What an optimal T2′ certificate looks like

Example 1: the cation CH₂NO⁺ (SMILES N=[C+]O), in 6-31G

The cation CH₂NO⁺ (SMILES N=[C+]O). Its nuclei are fixed at these points, in Å:
N 0.025 −1.205 0
C 0.016 −0.054 0
O −0.106 1.145 0
H4 −0.038 −2.206 0
H5 0.612 1.807 0
We keep 16 electrons in 28 localized RHF/6-31G orbitals, and freeze 6 core electrons. Filled in Hartree–Fock: 1 = σ(N–C), 2 = π(N–C), 3 = πz(N–C), 4 = σ(N–H4), 5 = σ(C–O), 6 = sp(O), 7 = pz(O), 8 = σ(O–H5). Empty: 9 = σ*(N–C), 10 = π*(N–C), 11 = πz*(N–C), 12 = σ*(N–H4), 13 = σ*(C–O), 14 = σ*(O–H5). Outer (empty, and beyond the valence shells): 15–18 = s, px, py, pz on N; 19–22 = s, px, py, pz on C; 23–26 = s, px, py, pz on O; 27 = s on H4; 28 = s on H5.

H is the Hamiltonian in these orbitals, defined by its integrals rounded to doubles, and E₀ is its lowest singlet energy, in this finite basis and not the continuum. Energies are in millihartree, measured from the Hartree–Fock energy, rounded to −167.93466 hartree. Hartree–Fock means the solution that our iterations reach, which need not be the lowest. Bounds are proved, rounding errors included, and other numbers are only computed. The bounds are rounded outwards, and the windows between them come from the printed numbers. A solve can stop short of its optimum, usually by under 0.1 millihartree, so two solves of the same program can differ slightly.

A lower bound L comes from a semidefinite program that writes H − L as a sum of squares, plus terms that vanish at this electron number and spin. The P, Q and G conditions supply the squares O†O in which O is a sum of terms a_p a_q (P), of terms a†_p a†_q (Q), or of terms a†_p a_q and a constant (G). The T2′ condition supplies (C + u)†(C + u) + (C + v)(C + v)†, whose three-body parts cancel. Here C is a sum of cubic terms a†_p a_q a_r, and u and v are sums of single annihilators. We use the doublet part of T2′, in which C has spin ½ and is a sum of terms E_pq a_r, where E_pq = a†_p↑ a_q↑ + a†_p↓ a_q↓. The dual program minimizes the energy over one- and two-electron density matrices that give the vanishing terms a zero mean and no allowed square a negative one. No real state need have these relaxed density matrices. A square's mean is a quadratic form in its coefficients, so each condition says that this form's matrix has no negative eigenvalue. To write it, we normal-order the terms with respect to Hartree–Fock, and count distinct products of spin-orbital operators as orthonormal.

An upper bound comes from a trial state, for which we try two or more choices of orbitals and starting point, suggested by a rough solve with T2′, and keep the most promising. Apart from the bound, we compute the state's second-order perturbation correction, from a random sample of its terms if there are too many to sum. After the rough solve, each solve starts near the trial state's density matrices or from an earlier solution, so a relaxed value that hardly affects the lower bound can stay too close to the trial state's.

A selected-CI trial state of about 500,000 determinants in localized orbitals gives E₀ ≤ −332.5, and second-order perturbation theory would lower its energy by 4.1. P, Q and G give E₀ ≥ −419.7, so the window between the bounds is 87.2 wide. Adding T2′ gives E₀ ≥ −339.5, a window of 7.0.

Where the energy is. The pair energy of two occupied orbitals is the mean of the terms of H that move an electron from each into the empty orbitals.
pair (a selection) | in the trial state | relaxed, with P, Q and G | relaxed, with T2′ too
1,2: σ(N–C), π(N–C) | −19.3 | −24.3 | −19.8
1,3: σ(N–C), πz(N–C) | −18.5 | −23.5 | −19.0
2,2: π(N–C), π(N–C) | −21.9 | −25.7 | −22.4
2,3: π(N–C), πz(N–C) | −33.0 | −38.3 | −33.6
3,3: πz(N–C), πz(N–C) | −19.5 | −23.1 | −19.9
8,8: σ(O–H5), σ(O–H5) | −17.7 | −23.0 | −18.0

Where the slack is. The certificate isn't unique, since a conserved quantity such as N̂ times an annihilator can be moved between C and u and v. We move all of those out of C, which makes its coefficients traceless. A block's weight is the sum of its squared coefficients, its rank counts its orthogonal squares that weigh over 1 millihartree, and its slack is the mean of its squares in the trial state. The slacks add up to the window, apart from rounding. A spin multiplet of squares counts once in the rank, and in full in the weight. With T2′, the ranks can depend on how many squares our solver starts with, and need not be what the optimum requires. With P, Q and G alone:
block | rank | weight | slack
singlet P | 200 | 18000 | 7.20
triplet P | 150 | 33000 | 7.69
singlet Q | 24 | 2200 | 5.38
triplet Q | 7 | 1100 | 2.96
singlet G | 173 | 39000 | 48.89
triplet G | 99 | 17000 | 14.99
With T2′:
block | rank | weight | slack
singlet P | 96 | 8200 | 0.08
triplet P | 77 | 8700 | 0.02
singlet Q | 4 | 390 | 0.07
triplet Q | 0 | under 1 | 0.00
singlet G | 17 | 2900 | 0.98
triplet G | 11 | 380 | 0.00
T2′ | 32 | 47000 | 5.74

Dressed annihilators. The Hartree–Fock state is annihilated by a_s if s is empty and by a†_s if s is filled. So call a_s the leading term of s, in u if s is empty and in v if it is filled. Let Z be the Gram matrix of the T2′ squares' coefficients, shared equally between the two spins, and let W be its block on the leading terms. Column s of Z W⁻¹ defines a square τ_s with the coefficient 1 on the leading term of s and 0 on the other leading terms. With no repulsion, W could be f − μ on the empty orbitals and μ − f on the filled ones, for the Fock matrix f and a Fermi level μ. The table compares them, for the valence orbitals and one outer orbital of each type. It then gives, in thousandths, the trial state's mean of the leading term's square alone (n_s or 1 − n_s, for one spin), its mean of τ_s, and the mean of τ_s at the relaxed density matrices of P, Q and G, where a negative value is a violation. We start the solver with each W_ss near |f_ss − μ|. We stop it once the bound has settled, so a W_ss that hardly affects the bound can still be well off its optimal value.
orbital (a selection) | f_ss | W_ss | leading term alone | τ_s | τ_s, relaxed
1 σ(N–C) | −1540 | 832 | 10.3 | 0.27 | −6.5
2 π(N–C) | −830 | 229 | 34.0 | 0.74 | −8.2
3 πz(N–C) | −829 | 221 | 30.9 | 0.70 | −7.2
4 σ(N–H4) | −1183 | 548 | 12.1 | 0.31 | −7.2
5 σ(C–O) | −1585 | 878 | 11.5 | 0.29 | −7.0
6 sp(O) | −1030 | 363 | 12.7 | 0.58 | −6.2
7 pz(O) | −901 | 250 | 16.0 | 0.71 | −6.1
8 σ(O–H5) | −1319 | 668 | 12.3 | 0.29 | −6.2
9 σ*(N–C) | 884 | 966 | 9.2 | 0.21 | −4.2
10 π*(N–C) | −9 | 169 | 35.0 | 0.76 | −13.5
11 πz*(N–C) | −8 | 177 | 35.0 | 0.70 | −16.3
12 σ*(N–H4) | 308 | 457 | 9.3 | 0.18 | −1.8
13 σ*(C–O) | 470 | 572 | 12.2 | 0.34 | −6.1
14 σ*(O–H5) | 210 | 379 | 9.8 | 0.22 | −1.9
15 outer s(N) | 1339 | 1447 | 1.4 | 0.06 | −0.5
16 outer px(N) | 703 | 832 | 3.2 | 0.10 | −0.8
19 outer s(C) | 464 | 652 | 1.1 | 0.10 | −0.3
20 outer px(C) | 480 | 665 | 1.5 | 0.09 | −0.2
23 outer s(O) | 1764 | 1857 | 2.0 | 0.06 | −0.4
24 outer px(O) | 1070 | 1186 | 4.4 | 0.10 | −0.5
27 outer s(H4) | 584 | 705 | 0.8 | 0.04 | −0.2

Off the diagonal:
orbitals (a selection) | f_st | W_st
5,8 (occupied) | −230 | 202
5,6 (occupied) | −205 | 180
6,8 (occupied) | −184 | 166
1,4 (occupied) | −135 | 123
12,27 (empty) | 350 | 285
14,28 (empty) | 332 | 269
9,13 (empty) | 331 | 300
21,23 (empty) | −313 | −312

Double excitations. If the state has the amplitude t on the excitation i↑ j↓ → a↑ b↓, then to first order τ_a needs the term −t E_bj a_i and τ_i the term t E_jb a_a, in order to vanish on it. First-order perturbation theory with the diagonal of f gives t = −(ai|bj)/Δ, where Δ = f_aa + f_bb − f_ii − f_jj. The trial state's counterpart is ⟨a†_a↑ a†_b↓ a_j↓ a_i↑⟩.
i,j → a,b (a selection) | (ai|bj) | Δ | first-order t | trial state | coefficient in τ_a | in τ_i
1,1 → 9,9: σ(N–C), σ(N–C) → σ*(N–C), σ*(N–C) | 158 | 4848 | −0.033 | −0.039 | 0.034 | −0.038
1,2 → 9,10: σ(N–C), π(N–C) → σ*(N–C), π*(N–C) | 117 | 3245 | −0.036 | −0.038 | 0.033 | −0.040
1,3 → 9,11: σ(N–C), πz(N–C) → σ*(N–C), πz*(N–C) | 113 | 3245 | −0.035 | −0.037 | 0.032 | −0.038
2,2 → 10,10: π(N–C), π(N–C) → π*(N–C), π*(N–C) | 149 | 1642 | −0.091 | −0.112 | 0.114 | −0.128
2,3 → 10,11: π(N–C), πz(N–C) → π*(N–C), πz*(N–C) | 116 | 1642 | −0.071 | −0.070 | 0.077 | −0.085
3,3 → 11,11: πz(N–C), πz(N–C) → πz*(N–C), πz*(N–C) | 139 | 1642 | −0.085 | −0.100 | 0.100 | −0.122
4,4 → 12,12: σ(N–H4), σ(N–H4) → σ*(N–H4), σ*(N–H4) | 159 | 2982 | −0.053 | −0.068 | 0.055 | −0.055
5,5 → 13,13: σ(C–O), σ(C–O) → σ*(C–O), σ*(C–O) | 186 | 4110 | −0.045 | −0.054 | 0.048 | −0.054
6,6 → 10,10: sp(O), sp(O) → π*(N–C), π*(N–C) | 48 | 2042 | −0.024 | −0.026 | 0.029 | −0.035
6,6 → 24,24: sp(O), sp(O) → outer px(O), outer px(O) | 89 | 4200 | −0.021 | −0.025 | 0.027 | −0.016
6,7 → 10,11: sp(O), pz(O) → π*(N–C), πz*(N–C) | −44 | 1914 | 0.023 | 0.024 | −0.027 | 0.032
7,5 → 11,13: pz(O), σ(C–O) → πz*(N–C), σ*(C–O) | −86 | 2948 | 0.029 | 0.032 | −0.033 | 0.039
7,7 → 11,11: pz(O), pz(O) → πz*(N–C), πz*(N–C) | 71 | 1786 | −0.040 | −0.042 | 0.045 | −0.057
7,7 → 26,26: pz(O), pz(O) → outer pz(O), outer pz(O) | 127 | 3684 | −0.034 | −0.036 | 0.039 | −0.018
8,8 → 14,14: σ(O–H5), σ(O–H5) → σ*(O–H5), σ*(O–H5) | 166 | 3058 | −0.054 | −0.067 | 0.059 | −0.058

Other terms. These are the largest coefficients of E_pq a_r in some of the τ_s. Before each we give the integral (sr|pq), to which its product with a†_s contributes.

τ_2, led by π(N–C):
p,q,r | (sr|pq) | coefficient
4,4,10: σ(N–H4), σ(N–H4), π*(N–C) | 159 | −0.18
12,12,10: σ*(N–H4), σ*(N–H4), π*(N–C) | 128 | −0.17
16,16,10: outer px(N), outer px(N), π*(N–C) | 115 | −0.15
2,10,10: π(N–C), π*(N–C), π*(N–C) | 149 | −0.13
27,27,10: outer s(H4), outer s(H4), π*(N–C) | 67 | −0.12
16,10,16: outer px(N), π*(N–C), outer px(N) | 57 | −0.12
18,18,10: outer pz(N), outer pz(N), π*(N–C) | 98 | −0.11
16,16,2: outer px(N), outer px(N), π(N–C) | 464 | −0.11

τ_4, led by σ(N–H4):
p,q,r | (sr|pq) | coefficient
12,12,4: σ*(N–H4), σ*(N–H4), σ(N–H4) | 678 | −0.18
27,12,27: outer s(H4), σ*(N–H4), outer s(H4) | −66 | 0.18
27,27,12: outer s(H4), outer s(H4), σ*(N–H4) | −86 | 0.17
27,12,12: outer s(H4), σ*(N–H4), σ*(N–H4) | −23 | 0.15
27,27,4: outer s(H4), outer s(H4), σ(N–H4) | 483 | −0.15
4,4,4: σ(N–H4), σ(N–H4), σ(N–H4) | 783 | −0.12
17,12,12: outer py(N), σ*(N–H4), σ*(N–H4) | 63 | 0.11
27,27,27: outer s(H4), outer s(H4), outer s(H4) | −85 | 0.09

τ_7, led by pz(O):
p,q,r | (sr|pq) | coefficient
26,26,7: outer pz(O), outer pz(O), pz(O) | 608 | −0.18
8,8,7: σ(O–H5), σ(O–H5), pz(O) | 641 | −0.15
23,23,7: outer s(O), outer s(O), pz(O) | 562 | −0.14
25,25,7: outer py(O), outer py(O), pz(O) | 495 | −0.13
6,6,11: sp(O), sp(O), πz*(N–C) | 132 | −0.13
1,1,7: σ(N–C), σ(N–C), pz(O) | 298 | 0.13
14,14,7: σ*(O–H5), σ*(O–H5), pz(O) | 507 | −0.13
28,28,7: outer s(H5), outer s(H5), pz(O) | 347 | −0.13

τ_13, led by σ*(C–O):
p,q,r | (sr|pq) | coefficient
5,5,13: σ(C–O), σ(C–O), σ*(C–O) | 788 | 0.07
8,8,6: σ(O–H5), σ(O–H5), sp(O) | 38 | 0.06
27,12,12: outer s(H4), σ*(N–H4), σ*(N–H4) | 2 | −0.06
6,6,5: sp(O), sp(O), σ(C–O) | −156 | −0.05
7,7,5: pz(O), pz(O), σ(C–O) | −149 | −0.05
4,4,4: σ(N–H4), σ(N–H4), σ(N–H4) | 25 | 0.05
8,8,5: σ(O–H5), σ(O–H5), σ(C–O) | −143 | −0.05
13,5,5: σ*(C–O), σ(C–O), σ(C–O) | 186 | 0.05

How the squares rebuild H. The term a†_s↑ a†_p↓ a_q↓ a_r↑ has the coefficient (sr|pq) in H. The T2′ squares supply it through products of a cubic term with a single operator from u or v, which can carry any of the four indices, and through products of two cubic terms. Up to rounding, the parts in each row add up to the integral.
integral (a selection) | value | single s | single r | single p | single q | two cubic terms | P | Q and G
(1,2|1,2) | 85 | 27 | 9 | 27 | 9 | 8 | 0 | 5
(1,2|9,10) | 59 | 13 | 11 | 15 | 13 | 6 | 0 | 0
(1,3|1,3) | 85 | 27 | 9 | 27 | 9 | 8 | 0 | 6
(5,13|5,13) | 186 | 45 | 30 | 45 | 30 | 3 | 1 | 30
(5,13|25,13) | 68 | 28 | 0 | 14 | 2 | 3 | −1 | 21
(8,14|8,14) | 166 | 37 | 29 | 37 | 29 | −2 | 13 | 24
(8,28|14,28) | −66 | −13 | −16 | 1 | −21 | 0 | −16 | 0
(12,27|12,27) | 103 | −9 | −5 | −9 | −5 | 8 | 122 | 2
(14,28|14,28) | 109 | −2 | −4 | −2 | −4 | −2 | 123 | 0

Example 2: the molecule CH₂N₂O (SMILES NC1=NO1) with its N1–H6 bond stretched to 1.40 Å, in 6-31G

The definitions and methods carry over from above, with every symbol now referring to this example.

The molecule CH₂N₂O (SMILES NC1=NO1, with its heavy atoms numbered from the left), with its N1–H6 bond stretched from 1.01 to 1.40 Å. Its nuclei are fixed at these points, in Å:
N1 −0.005 −1.384 0
C 0.116 −0.077 0
N3 0.827 0.951 0
O −0.748 0.927 0
H5 0.816 −1.962 0
H6 −1.277 −1.968 0
We keep 22 electrons in 36 localized RHF/6-31G orbitals, and freeze 8 core electrons. Filled in Hartree–Fock: 1 = pz(N1), 2 = σ(N1–C), 3 = σ(N1–H5), 4 = σ(N1–H6), 5 = σ(C–N3), 6 = πz(C–N3), 7 = σ(C–O), 8 = sp(N3), 9 = p(N3) − p(O), 10 = s(O), 11 = pz(O). Empty: 12 = σ*(N1–C), 13 = πz*(N1–C–N3), 14 = σ*(N1–H5), 15 = σ*(N1–H6), 16 = σ*(C–N3), 17 = σ*(C–O), 18 = σ*(N3–O). Outer (empty, and beyond the valence shells): 19–22 = s, px, py, pz on N1; 23–26 = s, px, py, pz on C; 27–30 = s, px, py, pz on N3; 31–34 = s, px, py, pz on O; 35 = s on H5; 36 = s on H6.

Energies are in millihartree, measured from the Hartree–Fock energy, rounded to −222.45390 hartree.

A selected-CI trial state of about 2 million determinants in localized orbitals gives E₀ ≤ −463.6, and second-order perturbation theory would lower its energy by 12.3. P, Q and G give E₀ ≥ −633.3, so the window between the bounds is 169.7 wide. Adding T2′ gives E₀ ≥ −482.8, a window of 19.2.

Where the energy is.
pair (a selection) | in the trial state | relaxed, with P, Q and G | relaxed, with T2′ too
1,2: pz(N1), σ(N1–C) | −15.8 | −22.0 | −16.6
2,2: σ(N1–C), σ(N1–C) | −12.6 | −20.0 | −13.2
3,3: σ(N1–H5), σ(N1–H5) | −17.4 | −24.3 | −18.1
4,4: σ(N1–H6), σ(N1–H6) | −27.6 | −32.9 | −28.4
5,5: σ(C–N3), σ(C–N3) | −12.8 | −20.1 | −13.4
5,6: σ(C–N3), πz(C–N3) | −21.2 | −26.3 | −22.1
6,6: πz(C–N3), πz(C–N3) | −18.2 | −22.7 | −18.8
7,7: σ(C–O), σ(C–O) | −14.8 | −20.8 | −15.3
7,9: σ(C–O), [p(N3) − p(O)] | −25.0 | −29.2 | −26.0
8,8: sp(N3), sp(N3) | −13.2 | −21.3 | −14.1
9,9: [p(N3) − p(O)], [p(N3) − p(O)] | −22.5 | −28.2 | −23.3
9,11: [p(N3) − p(O)], pz(O) | −18.6 | −22.4 | −19.8

Where the slack is. With P, Q and G alone:
block | rank | weight | slack
singlet P | 306 | 17000 | 13.47
triplet P | 220 | 36000 | 12.59
singlet Q | 40 | 3300 | 13.21
triplet Q | 11 | 1600 | 5.92
singlet G | 284 | 46000 | 96.75
triplet G | 167 | 19000 | 27.66
With T2′:
block | rank | weight | slack
singlet P | 111 | 7500 | 0.22
triplet P | 79 | 5500 | 0.02
singlet Q | 7 | 780 | 0.24
triplet Q | 0 | under 1 | 0.00
singlet G | 23 | 4300 | 3.05
triplet G | 10 | 200 | 0.00
T2′ | 39 | 56000 | 15.62

Dressed annihilators.
orbital (a selection) | f_ss | W_ss | leading term alone | τ_s | τ_s, relaxed
1 pz(N1) | −527 | 206 | 16.6 | 1.51 | −12.0
2 σ(N1–C) | −1083 | 702 | 12.2 | 0.69 | −12.3
3 σ(N1–H5) | −930 | 599 | 12.3 | 0.58 | −9.0
4 σ(N1–H6) | −729 | 435 | 28.5 | 0.82 | −12.9
5 σ(C–N3) | −1063 | 670 | 13.9 | 0.82 | −11.0
6 πz(C–N3) | −484 | 170 | 34.6 | 2.04 | 9.9
7 σ(C–O) | −1106 | 729 | 20.1 | 0.88 | −11.6
8 sp(N3) | −669 | 289 | 14.0 | 1.28 | −10.7
9 p(N3) − p(O) | −565 | 258 | 39.2 | 1.66 | −16.4
10 s(O) | −940 | 549 | 9.5 | 0.75 | −8.4
11 pz(O) | −533 | 170 | 13.0 | 1.35 | 10.3
12 σ*(N1–C) | 735 | 558 | 12.3 | 0.76 | −9.3
13 πz*(N1–C–N3) | 243 | 148 | 41.9 | 2.26 | −35.3
14 σ*(N1–H5) | 533 | 402 | 10.2 | 0.54 | −2.1
15 σ*(N1–H6) | 193 | 88 | 27.3 | 2.95 | 15.2
16 σ*(C–N3) | 801 | 632 | 13.3 | 0.66 | −8.8
17 σ*(C–O) | 604 | 424 | 16.3 | 0.92 | −9.6
18 σ*(N3–O) | 274 | 118 | 44.6 | 2.26 | −13.6
19 outer s(N1) | 1558 | 1388 | 1.3 | 0.13 | −0.6
20 outer px(N1) | 1324 | 1153 | 1.4 | 0.15 | −0.4
23 outer s(C) | 808 | 700 | 1.6 | 0.25 | −1.0
24 outer px(C) | 851 | 738 | 1.3 | 0.23 | −0.4
31 outer s(O) | 1852 | 1640 | 3.6 | 0.17 | −1.3
32 outer px(O) | 1358 | 1141 | 3.1 | 0.19 | −1.2
35 outer s(H5) | 842 | 716 | 0.8 | 0.12 | 0.1

Off the diagonal:
orbitals (a selection) | f_st | W_st
7,10 (occupied) | −345 | 291
5,7 (occupied) | −272 | 235
5,8 (occupied) | −206 | 174
2,3 (occupied) | −175 | 151
14,35 (empty) | 396 | 327
15,36 (empty) | 221 | 159
31,32 (empty) | 203 | 205
20,36 (empty) | −199 | −174

Double excitations.
i,j → a,b (a selection) | (ai|bj) | Δ | first-order t | trial state | coefficient in τ_a | in τ_i
1,1 → 13,13: pz(N1), pz(N1) → πz*(N1–C–N3), πz*(N1–C–N3) | 71 | 1540 | −0.046 | −0.047 | 0.048 | −0.064
1,1 → 22,22: pz(N1), pz(N1) → outer pz(N1), outer pz(N1) | 106 | 2904 | −0.037 | −0.039 | 0.042 | −0.013
2,1 → 12,13: σ(N1–C), pz(N1) → σ*(N1–C), πz*(N1–C–N3) | 83 | 2588 | −0.032 | −0.034 | 0.033 | −0.037
2,2 → 12,12: σ(N1–C), σ(N1–C) → σ*(N1–C), σ*(N1–C) | 168 | 3636 | −0.046 | −0.056 | 0.051 | −0.054
3,1 → 14,22: σ(N1–H5), pz(N1) → σ*(N1–H5), outer pz(N1) | −74 | 2915 | 0.025 | 0.025 | −0.023 | 0.021
3,3 → 14,14: σ(N1–H5), σ(N1–H5) → σ*(N1–H5), σ*(N1–H5) | 166 | 2926 | −0.057 | −0.073 | 0.061 | −0.061
4,1 → 15,22: σ(N1–H6), pz(N1) → σ*(N1–H6), outer pz(N1) | −70 | 2374 | 0.029 | 0.027 | −0.020 | 0.024
4,4 → 15,15: σ(N1–H6), σ(N1–H6) → σ*(N1–H6), σ*(N1–H6) | 169 | 1844 | −0.092 | −0.136 | 0.085 | −0.114
5,5 → 16,16: σ(C–N3), σ(C–N3) → σ*(C–N3), σ*(C–N3) | 168 | 3728 | −0.045 | −0.054 | 0.053 | −0.053
6,6 → 13,13: πz(C–N3), πz(C–N3) → πz*(N1–C–N3), πz*(N1–C–N3) | 115 | 1454 | −0.079 | −0.099 | 0.103 | −0.110
6,6 → 30,30: πz(C–N3), πz(C–N3) → outer pz(N3), outer pz(N3) | 88 | 2968 | −0.030 | −0.028 | 0.034 | −0.010
6,7 → 13,18: πz(C–N3), σ(C–O) → πz*(N1–C–N3), σ*(N3–O) | 44 | 2107 | −0.021 | −0.025 | 0.032 | −0.031
6,9 → 13,18: πz(C–N3), [p(N3) − p(O)] → πz*(N1–C–N3), σ*(N3–O) | −53 | 1566 | 0.034 | 0.045 | −0.051 | 0.046
7,7 → 17,17: σ(C–O), σ(C–O) → σ*(C–O), σ*(C–O) | 158 | 3420 | −0.046 | −0.055 | 0.054 | −0.056
7,7 → 18,18: σ(C–O), σ(C–O) → σ*(N3–O), σ*(N3–O) | 65 | 2760 | −0.024 | −0.030 | 0.033 | −0.032
7,9 → 17,17: σ(C–O), [p(N3) − p(O)] → σ*(C–O), σ*(C–O) | 57 | 2879 | −0.020 | −0.024 | 0.021 | −0.023
7,9 → 17,18: σ(C–O), [p(N3) − p(O)] → σ*(C–O), σ*(N3–O) | −66 | 2549 | 0.026 | 0.027 | −0.028 | 0.030
7,9 → 18,18: σ(C–O), [p(N3) − p(O)] → σ*(N3–O), σ*(N3–O) | −73 | 2219 | 0.033 | 0.048 | −0.053 | 0.048
8,8 → 18,18: sp(N3), sp(N3) → σ*(N3–O), σ*(N3–O) | 78 | 1886 | −0.041 | −0.052 | 0.054 | −0.083
9,9 → 18,18: [p(N3) − p(O)], [p(N3) − p(O)] → σ*(N3–O), σ*(N3–O) | 135 | 1678 | −0.080 | −0.106 | 0.116 | −0.111
11,9 → 13,18: pz(O), [p(N3) − p(O)] → πz*(N1–C–N3), σ*(N3–O) | 41 | 1615 | −0.025 | −0.028 | 0.037 | −0.038
11,11 → 34,34: pz(O), pz(O) → outer pz(O), outer pz(O) | 143 | 3540 | −0.040 | −0.044 | 0.045 | −0.018

Other terms.

τ_13, led by πz*(N1–C–N3):
p,q,r | (sr|pq) | coefficient
8,8,6: sp(N3), sp(N3), πz(C–N3) | 156 | 0.25
27,27,6: outer s(N3), outer s(N3), πz(C–N3) | 98 | 0.17
8,6,8: sp(N3), πz(C–N3), sp(N3) | 48 | 0.17
11,11,11: pz(O), pz(O), pz(O) | 94 | 0.15
3,3,1: σ(N1–H5), σ(N1–H5), pz(N1) | 110 | 0.14
1,1,1: pz(N1), pz(N1), pz(N1) | 100 | 0.14
6,6,6: πz(C–N3), πz(C–N3), πz(C–N3) | 90 | 0.14
18,18,6: σ*(N3–O), σ*(N3–O), πz(C–N3) | 97 | 0.14

τ_18, led by σ*(N3–O):
p,q,r | (sr|pq) | coefficient
10,10,9: s(O), s(O), [p(N3) − p(O)] | 179 | 0.22
8,8,18: sp(N3), sp(N3), σ*(N3–O) | 572 | 0.21
18,18,18: σ*(N3–O), σ*(N3–O), σ*(N3–O) | 647 | 0.18
8,8,9: sp(N3), sp(N3), [p(N3) − p(O)] | −141 | −0.17
10,9,10: s(O), [p(N3) − p(O)], s(O) | 56 | 0.16
11,11,9: pz(O), pz(O), [p(N3) − p(O)] | 145 | 0.16
8,18,8: sp(N3), σ*(N3–O), sp(N3) | 78 | 0.14
34,34,9: outer pz(O), outer pz(O), [p(N3) − p(O)] | 114 | 0.14

How the squares rebuild H.
integral (a selection) | value | single s | single r | single p | single q | two cubic terms | P | Q and G
(4,15|4,15) | 169 | 48 | 13 | 48 | 13 | 4 | 20 | 24
(4,15|20,15) | 85 | 11 | 0 | 23 | −3 | 19 | 13 | 21
(5,16|5,16) | 168 | 32 | 34 | 32 | 34 | 1 | 2 | 33
(9,10|9,10) | 90 | 3 | 33 | 3 | 33 | −2 | 0 | 20
(10,11|10,11) | 126 | 18 | 6 | 18 | 6 | 2 | 0 | 77
(10,11|31,34) | 87 | 31 | 13 | 9 | 23 | 11 | 0 | 0
(15,36|15,36) | 105 | −1 | 14 | −1 | 14 | −12 | 91 | 0
(23,26|23,26) | 108 | 4 | −4 | 4 | −4 | 15 | 91 | 1